Proving Temple's hypothesis for ¹Σ⁺, ³Σ⁺ and ³Π in two electrons on charges 3/2, 3/2, 3/2 and 1 (line, R = 1.5 bohr)

Two electrons move in the continuum around fixed point charges: X(1), X(2), X(3) and X(4) lie on a line in that order, with spacing R, where R = 1.5. In atomic units Ĥ = h₁ + h₂ + 1/r₁₂, with h = −∇²/2 − (3/2)/r_X(1) − (3/2)/r_X(2) − (3/2)/r_X(3) − 1/r_X(4). Energies omit the Coulomb energy among the centres, (3/2)/1.5 + 2·(9/4)/1.5 + (3/2)/3 + (9/4)/3 + (3/2)/4.5 ≈ 5.583. The point group is C∞v, of whose rotations about the z axis only multiples of 45° are used to sort the states. In each of the sectors ¹Σ⁺ (totally symmetric), ³Σ⁺ and ³Π (transforming like x), the levels are E₀ ≤ E₁ ≤ …, with each multiplet counted once. How much repulsion must a bound on E₁ keep for Temple's inequality to bound E₀?

Bounds are rounded outwards (lower ones and ρ down, upper ones up). Gaps and widths come from the printed numbers, and the gaps are rounded up.

For a normalized ψ of K symmetrized correlated Gaussians, λ = ⟨Ĥ⟩ is an upper bound and r = (Ĥ − λ)ψ is the residual. If λ < ρ ≤ E₁, then (Ĥ − E₀)(Ĥ − ρ) ≥ 0, which gives Temple's E₀ ≥ λ − ‖r‖²/(ρ − λ). Even with half its kinetic energy, h is certified to stay above −5. So with T the electrons' kinetic energy and any s > 0, Ĥ + c ≥ (T + s)/2 for c = 10 + s/2. Dividing the product by Ĥ + c discounts the residual's short wavelengths, and gives the weighted bound E₀ ≥ λ − μ(ρ + c)/(ρ − λ) for a certified μ ≥ 2⟨r|(T + s)⁻¹|r⟩. Both norms are rounded up far enough to cover the rounding of λ.

The states of h below −0.78 are counted by the eigenvalues above 1 of its Birman–Schwinger kernel. Expanding that in 1540 Sturmians, with a bound on the rest, shows that eigenvalue number 26 is at most 0.984, so there are only 25: 9×σ + 5×π + 2×δ + φ. Gaussian orbitals |i⟩ approximate those, and δ + 5×σ + 3×π more, marked °, allow for correlation. Bounds on their residuals prove h ≥ Σ eᵢ|i⟩⟨i| − 0.78(1 − P), where P projects on all 38. These are the main ones used below, with their radius about the centre of charge, their mean inverse distance from each kind of centre (which shows where they sit) and their e:

orbital | √⟨r²⟩ | ⟨1/r_X(1)⟩ | ⟨1/r_X(2)⟩ | ⟨1/r_X(3)⟩ | ⟨1/r_X(4)⟩ | e
1σ | 1.19 | 0.63 | 1.34 | 0.99 | 0.42 | −3.584
2σ | 1.70 | 0.83 | 0.78 | 1.09 | 0.54 | −3.006
3σ | 2.10 | 1.09 | 0.86 | 0.60 | 0.52 | −2.379
1π | 1.93 | 0.45 | 0.65 | 0.58 | 0.37 | −1.922
4σ | 2.6 | 0.40 | 0.55 | 0.78 | 1.00 | −1.790
2π | 2.6 | 0.45 | 0.47 | 0.49 | 0.41 | −1.476
6σ | 3.6 | 0.49 | 0.36 | 0.32 | 0.32 | −1.173
3π | 3.6 | 0.33 | 0.39 | 0.37 | 0.32 | −1.108
7σ | 3.7 | 0.40 | 0.40 | 0.37 | 0.35 | −1.093
5π | 4.6 | 0.27 | 0.29 | 0.30 | 0.26 | −0.854
10σ° | 2.6 | 0.79 | 0.79 | 0.67 | 0.62 | −0.649
8π° | 3.3 | 0.42 | 0.57 | 0.65 | 0.38 | −0.339

Without repulsion a configuration has its bare energy, the sum of its e. A state with an electron outside P is only known to lie above −3.584 − 0.78 = −4.364, a ceiling on every bound from these orbitals. Bazley's projection restores part of the repulsion: by Cauchy–Schwarz, 1/r₁₂ is at least the operator that is (Q r₁₂ Q)⁻¹ on a set Q of configurations and 0 elsewhere, so that replacement lowers every level. A bound is set either by an eigenvalue of the matrix inside Q or by something left outside. Q starts from the lowest two configurations. Each later step adds the lowest one outside if that holds the bound down, and otherwise the one that gains most at that step. The first few give a certificate: with their bare energies D on a diagonal and a rounded matrix M ≥ Q r₁₂ Q, completing squares in D + M⁻¹ − x leaves as many negative ones as there are eigenvalues below x. That is done with the exact M⁻¹ and shown rounded, without terms under 0.0005, and rounding M and x can leave it a little below the table's row for the same configurations. The conclusions use each table's last row, and not these short certificates. Each table also shows how far below λ the two bounds on E₀ fall with that ρ, rounded up.

¹Σ⁺ has 14·15/2 (σ⊗σ) + 8·9/2 (π⊗π) + 3·4/2 (δ⊗δ) + 1·2/2 (φ⊗φ) = 148 configurations. With K = 256 (28 s), λ = −6.383143, ‖r‖² = 0.0856, s = 2, c = 11 and μ = 1.74×10⁻⁵.

added to Q | its bare energy | ρ set by | ρ | ρ − λ | Temple gap | weighted gap
nothing |  | 1σ 2σ | −6.590 | −0.206857 | no bound | no bound
(1σ)² | −3.584 − 3.584 = −7.168 | Q's matrix | −6.500 | −0.116857 | no bound | no bound
1σ 2σ | −3.584 − 3.006 = −6.590 | (2σ)² | −6.012 | 0.371143 | 0.231 | 0.000234
(2σ)² | −3.006 − 3.006 = −6.012 | 1σ 3σ | −5.963 | 0.420143 | 0.204 | 0.000209
1σ 3σ | −3.584 − 2.379 = −5.963 | Q's matrix | −5.902 | 0.481143 | 0.178 | 0.000185
1σ 4σ | −3.584 − 1.790 = −5.374 | Q's matrix | −5.880 | 0.503143 | 0.171 | 0.000178
2σ 3σ | −3.006 − 2.379 = −5.385 | Q's matrix | −5.874 | 0.509143 | 0.169 | 0.000176
all 148 |  | Q's matrix | −5.819 | 0.564143 | 0.152 | 0.000160

In this order it takes two configurations to lift ρ above λ. For the first three, with x = −5.903:

rows of M | rows of M⁻¹, to four decimals | diagonal of D + M⁻¹ − x
1.496  −0.023  −0.420 | 0.7080  0.0069  0.1405 | −0.5570
−0.023  1.454  0.045 | 0.0069  0.6883  −0.0133 | 0.0013
−0.420  0.045  2.114 | 0.1405  −0.0133  0.5012 | 0.3922

The quadratic form is about −0.557(v₁ − 0.012v₂ − 0.252v₃)² + 0.428(v₃ − 0.027v₂)² + 0.0010v₂². Outside Q nothing is below 1σ 3σ at −5.963, so E₁ ≥ −5.963.

³Σ⁺ has 14·13/2 (σ⊗σ) + 8·7/2 (π⊗π) + 3·2/2 (δ⊗δ) = 122 configurations. With K = 256 (25 s), λ = −6.103030, ‖r‖² = 0.0929, s = 2, c = 11 and μ = 1.51×10⁻⁵.

added to Q | its bare energy | ρ set by | ρ | ρ − λ | Temple gap | weighted gap
nothing |  | 1σ 3σ | −5.963 | 0.140030 | 0.664 | 0.000544
1σ 2σ | −3.584 − 3.006 = −6.590 | 1σ 3σ | −5.963 | 0.140030 | 0.664 | 0.000544
1σ 3σ | −3.584 − 2.379 = −5.963 | Q's matrix | −5.513 | 0.590030 | 0.158 | 0.000141
2σ 4σ | −3.006 − 1.790 = −4.796 | Q's matrix | −5.504 | 0.599030 | 0.156 | 0.000139
1σ 7σ | −3.584 − 1.093 = −4.677 | Q's matrix | −5.500 | 0.603030 | 0.155 | 0.000138
1σ 10σ° | −3.584 − 0.649 = −4.233 | Q's matrix | −5.497 | 0.606030 | 0.154 | 0.000138
1σ 6σ | −3.584 − 1.173 = −4.757 | Q's matrix | −5.495 | 0.608030 | 0.153 | 0.000137
all 122 |  | Q's matrix | −5.477 | 0.626030 | 0.149 | 0.000134

Dropping the repulsion already gives ρ > λ. For the first three, with x = −5.506:

rows of M | rows of M⁻¹, to four decimals | diagonal of D + M⁻¹ − x
2.30  −0.07  −0.05 | 0.4355  0.0156  0.0099 | −0.6485
−0.07  2.23  −0.43 | 0.0156  0.4622  0.0690 | 0.0052
−0.05  −0.43  2.89 | 0.0099  0.0690  0.3565 | 1.0665

The quadratic form is about 1.066(v₃ + 0.009v₁ + 0.065v₂)² − 0.649(v₁ − 0.023v₂)² + 0.0011v₂². Outside Q nothing is below 2σ 3σ at −5.385, so E₁ ≥ −5.506, against the table's −5.504.

³Π has 14·8 (σ⊗π) + 8·3 (π⊗δ) + 3·1 (δ⊗φ) = 139 configurations. With K = 256 (45 s), λ = −5.003377, ‖r‖² = 0.0565, s = 2, c = 11 and μ = 4.42×10⁻⁵. This ψ also reaches ³Φ, which Bazley's bound puts above −4.364.

added to Q | its bare energy | ρ set by | ρ | ρ − λ | Temple gap | weighted gap
nothing |  | 1σ 2π | −5.060 | −0.056623 | no bound | no bound
1σ 1π | −3.584 − 1.922 = −5.506 | Q's matrix | −5.054 | −0.050623 | no bound | no bound
1σ 2π | −3.584 − 1.476 = −5.060 | 2σ 1π | −4.928 | 0.075377 | 0.750 | 0.003561
2σ 1π | −3.006 − 1.922 = −4.928 | 1σ 3π | −4.692 | 0.311377 | 0.182 | 0.000896
1σ 3π | −3.584 − 1.108 = −4.692 | Q's matrix | −4.689 | 0.314377 | 0.180 | 0.000888
1σ 5π | −3.584 − 0.854 = −4.438 | Q's matrix | −4.682 | 0.321377 | 0.176 | 0.000869
1σ 8π° | −3.584 − 0.339 = −3.923 | Q's matrix | −4.678 | 0.325377 | 0.174 | 0.000859
all 139 |  | Q's matrix | −4.664 | 0.339377 | 0.167 | 0.000826

In this order it takes two configurations to lift ρ above λ. For the first three, with x = −4.691:

rows of M | rows of M⁻¹, to four decimals | diagonal of D + M⁻¹ − x
2.22  −0.04  0.01 | 0.4506  0.0067  −0.0011 | −0.3644
−0.04  2.66  −0.27 | 0.0067  0.3804  0.0426 | 0.0114
0.01  −0.27  2.41 | −0.0011  0.0426  0.4197 | 0.1827

The quadratic form is about −0.364(v₁ − 0.018v₂ + 0.003v₃)² + 0.183(v₃ + 0.233v₂)² + 0.0016v₂². Outside Q nothing is below 1σ 3π at −4.692, so E₁ ≥ −4.692.

Below, E₀ is enclosed by λ and the smallest gap. Separate Ritz calculations bound E₁ from above. The width of E₀'s enclosure is given relative to the ionization energy (the ion's ground energy, from a separate trial function, less this level's upper bound: −3.578 + 6.383 = 2.805 for ¹Σ⁺, −3.578 + 6.103 = 2.525 for ³Σ⁺, −3.578 + 5.003 = 1.425 for ³Π).

sector | leading configurations of E₀ → E₁ (uncertified) | E₀ | width | E₁ | E₁ − E₀
¹Σ⁺ | (1σ)² (91%) → 1σ 2σ (91%) | [−6.383303, −6.383143] | 0.0057% | [−5.819, −5.782] | [0.564, 0.602]
³Σ⁺ | 1σ 2σ (98%) → 1σ 3σ (97%) | [−6.103164, −6.103030] | 0.0053% | [−5.477, −5.460] | [0.626, 0.644]
³Π | 1σ 1π (97%) → 1σ 2π (90%) | [−5.004203, −5.003377] | 0.058% | [−4.664, −4.650] | [0.339, 0.355]

The second Ritz value of ψ's Gaussians, −5.458 in ³Σ⁺ and −4.630 in ³Π, is above E₁ and would be a false ρ. The lowest triplet is ³Σ⁺, as the same methods give ³Π ≥ −5.004203, ³Δ ≥ −4.431 and at least −4.364 in every other sector.